Is Seidl's plan optimal for two electrons with a softened Coulomb repulsion?

On a continuous line, the unit cells from x = 0 to 10 have constant densities ρ = A 0.1, B 0.1, C 0.2, D 0.3, E 0.3, F 0.3, G 0.3, H 0.2, J 0.1, K 0.1. Pairs at distance d repel with w = 1/√(d² + 42.25). V is the least mean repulsion of any plan, a joint distribution of the 2 positions with density ρ.

Bounds on V are rounded outwards (lower ones down, upper ones up), and percentages come from the printed numbers. Numbers after “at least” are rounded down, and those after “within” up, as is the constant κ.

With ∫xρ = 10 and ∫x²ρ ≈ 60.67, the mean d² of a pair is at most 2(60.67 − 100/2) ≈ 21.3, which would need a fixed centre of mass. As w is falling and convex in d², V ≥ 0.125.

The running totals of ρ are 0.1, 0.2, 0.4, 0.7, 1, 1.3, 1.6, 1.8, 1.9, 2. Seidl's plan puts particles where they reach t and t + 1, for t uniform in (0, 1), moving linearly through
t | positions | repulsion, at the unrounded positions
0 | 0, 5 | 0.122
0.1 | 1, 5.33 | 0.128
0.2 | 2, 5.67 | 0.134
0.3 | 2.5, 6 | 0.135
0.4 | 3, 6.33 | 0.137
0.6 | 3.67, 7 | 0.137
0.7 | 4, 7.5 | 0.135
0.8 | 4.33, 8 | 0.134
0.9 | 4.67, 9 | 0.128
1 | 5, 10 | 0.122
Integrating over t gives V ≤ 0.13275846. The plan would be optimal if w were convex in d, but w is concave below d ≈ 4.60. The tangent at d = 8.27 stays under w down to 0, and using it on that stretch makes w convex and gives V ≥ 0.12683229. The two differ because neighbours come within 3.34.

A plan on cell centres becomes a continuous one, with the same distances, when all particles slide together across their cells. This one gives V ≤ 0.13097:
probability | cells | d | repulsion, rounded
0.1 | AG | 6 | 0.11305
0.1 | BH | 6 | 0.11305
0.1 | CH | 5 | 0.12194
0.1 | CJ | 6 | 0.11305
0.2 | DG | 3 | 0.13969
0.1 | DK | 6 | 0.11305
0.3 | EF | 1 | 0.15206

For a lower bound, take any plan and round each coordinate up or down at random, independently and without bias, to a mesh of spacing h. That adds a variance of h²/6 on average, so if w″ ≤ κ the repulsion rises by at most κh²/6 for each pair. Here w″ peaks at d² = 63.375, and κ = 0.000737 suffices. Whatever the plan, each cell's weight goes equally to its ends, giving node occupations m. So for any potential u on the nodes, the rounded plan costs at least the mesh bound, Σmu + min(repulsion − Σu), minimized over all their configurations. For h = 1, with an optimal u rounded:
x = 0, 1, 2, 3, 4, 5, 6, 7, 8, 9, 10: m = 0.05, 0.1, 0.15, 0.25, 0.3, 0.3, 0.3, 0.25, 0.15, 0.1, 0.05; u = 0, 0.00836, 0.01726, 0.02615, 0.034, 0.03901, 0.03722, 0.02886, 0.01996, 0.01107, 0.00271
Rounded down, Σmu is 0.054483 and the minimum is 0.075822, with particles at 2 and 7.

Finer meshes, with upper bounds from sliding plans across cells of side h (the best of which stands for V in gap/V), give
h | nodes | mesh bound | κh²/6, rounded up | V ≥ | V ≤ | gap/V | time
1 | 11 | 0.13030 | 0.00013 | 0.13017 | 0.13097 | 0.61% | 0.01 s
1/2 | 21 | 0.130611 | 0.000031 | 0.130580 | 0.130773 | 0.15% | <0.01 s
1/4 | 41 | 0.130686 | 0.000008 | 0.130678 | 0.130727 | 0.037% | 0.01 s
1/8 | 81 | 0.1307048 | 0.0000020 | 0.1307028 | 0.1307153 | 0.0096% | 0.03 s
1/16 | 161 | 0.1307095 | 0.0000005 | 0.1307090 | 0.1307122 | 0.0024% | 0.07 s
1/32 | 321 | 0.13071078 | 0.00000012 | 0.13071066 | 0.13071144 | 0.00060% | 0.2 s

In the finest mesh plan, particles come as close as 0.031, and the centre of mass has variance 0.55, against 1.7 in Seidl's. A particle's mean distance to its nearest neighbour, by its cell, is (uncertified)
cell | A | B | C | D | E | F | G | H | J | K
Seidl's plan | 4.67 | 4.00 | 3.50 | 3.36 | 4.08 | 4.08 | 3.36 | 3.50 | 4.00 | 4.67
mesh plan | 6.12 | 5.47 | 5.21 | 4.33 | 1.00 | 1.00 | 4.33 | 5.21 | 5.47 | 6.12

The best of these bounds are 0.13071066 ≤ V ≤ 0.13071144, so Seidl's plan is too high by at least 1.5%. Changing the range in w = 1/√(d² + s), and taking the better of the mesh h = 1/16 and the bounds from Seidl's plan:
s | V ≥ | V ≤ | Seidl's plan | which is
4 | 0.2349 | 0.2350 | 0.2350 | optimal, as the tangent at d = 2.55 leaves w unchanged at all its distances
16 | 0.180662 | 0.180673 | 0.181590 | too high by at least 0.50%
110.25 | 0.08818 | 0.08819 | 0.08950 | too high by at least 1.4%
380.25 | 0.0499697 | 0.0499701 | 0.0503209 | too high by at least 0.70%